Weighted clusters for the spin-1/2 Heisenberg model on a five-coordinated tetragonal net, J = (1, 0.8, 0.8)

Spins 1/2 sit on an infinite five-coordinated tetragonal net. Its 3D cell has eight sites (A1 to A8), and A4(0,0,3) is A4 shifted by (0,0,3) cells. Each cell's 20 bonds form three symmetry classes:
class 1, J₁ = 1: A1–A2, A1–A4(0,0,3), A2–A3, A3–A4, A5–A6, A5–A8, A6–A7, A7–A8(0,0,−3) (making chains)
class 2, J₂ = 0.8: A1–A1(0,0,1), A2–A2(0,0,1), A3–A3(0,0,1), A4–A4(0,0,1), A5–A5(0,0,1), A6–A6(0,0,1), A7–A7(0,0,1), A8–A8(0,0,1) (making chains)
class 3, J₃ = 0.8: A1–A6(0,−1,1), A2–A5, A3–A8(−1,0,−1), A4–A7(−1,−1,0) (making dimers)
H = Σ J Sᵢ·Sⱼ counts each bond once, with ħ = 1. Bound the ground-state energy per site, e.

Bounds are rounded outwards (lower ones down, upper ones up). Unless stated otherwise, gaps and percentages come from the printed numbers.

Let c₁, c₂, c₃ be the means of ⟨S·S⟩ over each class. Then e = c₁ + 0.8 c₂ + 0.4 c₃. Adding angular momenta shows 2c₁ + 2c₂ ≥ −3/2 on a four-arm star (A1, A2, A1(0,0,1), A1(0,0,−1), A4(0,0,3)), 2c₁ + c₂ + c₃ ≥ −3/2 on a four-arm star (A1, A2, A1(0,0,1), A6(0,−1,1), A4(0,0,3)) and 2c₁ + 2c₂ + c₃ ≥ −7/4 on a five-arm star (A1, A2, A1(0,0,1), A1(0,0,−1), A6(0,−1,1), A4(0,0,3)). Multiplying by 0.1, 0.2 and 0.2 and summing gives e ≥ −0.8000.

Any state bounds e from above. These repeat a unit along the given cell vectors, perhaps with commuting or disjoint gates on top, so that interval arithmetic can evaluate them on the infinite lattice.
optimized unit | repeated by | e ≤
24 unentangled spins | (1,0,1) (0,1,2) (0,0,3) | −0.45 + 10⁻⁶
16 spins with 40 commuting gates exp(−iθSᶻSᶻ), one a bond, in local axes | (1,0,0) (0,1,0) (0,0,2) | −0.5695
two 12-site clusters | (1,0,1) (0,1,2) (0,0,3) | −0.5428
two 12-site clusters joined by six 4-site gates | (1,0,1) (0,1,2) (0,0,3) | −0.5814

For Anderson's cluster bound, spread one cell's total couplings, 8 for c₁, 6.4 for c₂ and 3.2 for c₃, over the matching terms in a cluster, to make an operator W. Averaged over its symmetry copies, ⟨W⟩ = 8e in the ground state, so e ≥ λ/8 for its lowest eigenvalue λ. The weights can be tuned, and other terms added with weights that cancel over equivalent places, since neither changes that average. These are five of 36 clusters tried with tuned weights, each the best trade-off of bound and simplicity in its size range, except III, picked as a weaker contrast:
I, A1 with its five neighbours and two further sites: A1, A6(0,−1,1), A1(0,0,1), A1(0,0,−1), A2, A4(0,0,3), A2(0,0,1), A4(0,0,2)
II, a class-3 bond with its eight neighbours: A1, A6(0,−1,1), A1(0,0,1), A1(0,0,−1), A6(0,−1,0), A6(0,−1,2), A2, A5(0,−1,1), A7(0,−1,1), A4(0,0,3)
III, a square with eight of its twelve neighbours: A1, A1(0,0,−1), A6(0,−1,0), A6(0,−1,1), A2, A5(0,−1,0), A4(0,0,2), A7(0,−1,1), A2(0,0,−1), A7(0,−1,0), A5(0,−1,1), A4(0,0,3)
IV, a class-2 bond with its eight neighbours and three further sites: A1, A1(0,0,1), A2(0,0,1), A4(0,0,3), A2(0,0,2), A4(0,0,2), A3(0,0,2), A1(0,0,−1), A1(0,0,2), A2, A4(0,0,4), A6(0,−1,1), A6(0,−1,2)
V, a square with its twelve neighbours: A1, A1(0,0,−1), A6(0,−1,0), A6(0,−1,1), A2, A5(0,−1,0), A4(0,0,2), A7(0,−1,1), A2(0,0,−1), A7(0,−1,0), A5(0,−1,1), A4(0,0,3), A1(0,0,1), A1(0,0,−2), A6(0,−1,−1), A6(0,−1,2)

The table has certified lower bounds on e, with the number of free weights in brackets. The gap is from a row's best bound to the best trial state's energy, relative to that energy's magnitude, 0.5814.
cluster | sites | bonds by class | equal weights | tuned weights | added pair terms | added four-site terms | gap | seconds
I | 8 | 4+4+1 | −0.8911 | −0.7730 (2) | −0.7335 (4) | none free | 26% | 0.2
II | 10 | 4+4+3 | −0.8318 | −0.7726 (1) | none free | none free | 33% | 0.2
III | 12 | 8+6+2 | −0.8845 | −0.8200 (2) | −0.8200 (4) | −0.8200 (14) | 41% | 0.4
IV | 13 | 8+8+2 | −0.8216 | −0.7556 (7) | −0.7194 (22) | not run | 24% | 2
V | 16 | 8+10+4 | −0.8535 | −0.7512 (4) | −0.7454 (11) | not run | 28% | 22
On IV, tuned weights close 27% of the gap from −0.8216 and added pair terms 15%. The 8 sites of I beat the 12 of III by 0.0865.

Number the sites of IV from 1 to 13. Each row's terms share its weight evenly.
for | terms | equal weight | mean in a ground state of that W | tuned weight
c₁ | 1–4, 2–3 | 2 | −0.284 | 3.3
c₁ | 1–10, 2–11 | 2 | −0.290 | 3
c₁ | 5–7, 6–7 | 2 | −0.335 | 1
c₁ | 5–9, 6–8 | 2 | −0.541 | 0.7
c₂ | 1–2 | 0.8 | −0.240 | 2.8
c₂ | 1–8, 2–9 | 1.6 | −0.189 | 2.8
c₂ | 3–5, 4–6 | 1.6 | −0.226 | 0.7
c₂ | 3–10, 4–11 | 1.6 | −0.558 | 0.2
c₂ | 12–13 | 0.8 | −0.392 | −0.1
c₃ | 1–12, 2–13 | 3.2 | −0.502 | 3.2
Equal weights let c₂ be −0.558 on 3–10 but −0.189 on the equivalent 1–8. Tuning gives these two terms the weights 0.10 and 1.4, and both means become −0.314 in a mixture of the tuned W's lowest states. For total Sᶻ = 1/2, 3/2, 5/2, 7/2, 9/2, W's lowest levels are −6.0453, −5.9156, −5.6141, −5.0413, −4.1414, and no other sector goes below the least of them. With these rounded weights, interval Cholesky factorization proves W ≥ −6.0453, so e ≥ −0.7557. The table's −0.7556 comes from a separate certificate, with the weights tuned to seven decimals.

That optimum still tells apart operators that the lattice makes equivalent. Added terms equalize the sets (a), (b) and (c) in turn, each the best of up to four tried, using eight of the 15 further free weights.
set | added terms | mean just before its turn | weight
(a) | S·S on 1–3, 2–4 | 0.210 | −0.14
(a) | S·S on 1–6, 2–5 | 0.158 | −0.95
(a) | S·S on 3–7, 4–7 | 0.070 | −0.35
(a) | S·S on 8–10, 9–11 | 0.234 | 1.44
(b) | S·S on 1–7, 2–7 | −0.047 | 0.97
(b) | S·S on 3–4 | −0.074 | −0.59
(b) | S·S on 3–6, 4–5 | −0.058 | 0.09
(b) | S·S on 5–11, 6–10 | −0.097 | −0.47
(c) | S·S on 1–5, 2–6 | −0.050 | 0.31
(c) | S·S on 3–8, 4–9 | −0.117 | −0.44
(c) | S·S on 7–10, 7–11 | −0.043 | 0.13
The ten earlier weights are now 3.99, 4.07, 0.07, −0.13, 3.38, 3.3, −0.12, −0.11, −0.05, 3.2. With this rounding, W ≥ −5.7708, so e ≥ −0.7214, a gain of 0.0343. With unrounded weights, the three steps bring 90.4%, 5.4% and 4.2% of the gain. The table's −0.7194 comes from a separate certificate, with all 22 free weights tuned to seven decimals.

The best lower bound is the table's entry for IV with added pair terms, whose certificate isn't printed. So −0.7194 ≤ e ≤ −0.5814, which is 0.1314 to 0.2694 below the unentangled state's −0.45.
uncertified mean | optimum of cluster IV | best trial state | difference × coefficient in e
c₁ | −0.3389 | −0.3655 | −0.0266
c₂ | −0.3068 | −0.1533 | 0.1228
c₃ | −0.3375 | −0.2333 | 0.0417
The last column adds up to 0.1379, which differs from cluster IV's gap of 0.1380 owing to rounding.

Retuning cluster IV, without added terms, at other values of J₃ gives these bounds, beside its uncertified means:
J₃ | e ≥ | c₁ | c₂ | c₃
0.2 | −0.6606 | −0.37 | −0.33 | −0.21
0.4 | −0.6872 | −0.36 | −0.33 | −0.30
0.6 | −0.7197 | −0.36 | −0.32 | −0.34
1 | −0.7943 | −0.35 | −0.31 | −0.40
1.2 | −0.8353 | −0.34 | −0.30 | −0.42
1.6 | −0.9253 | −0.32 | −0.28 | −0.48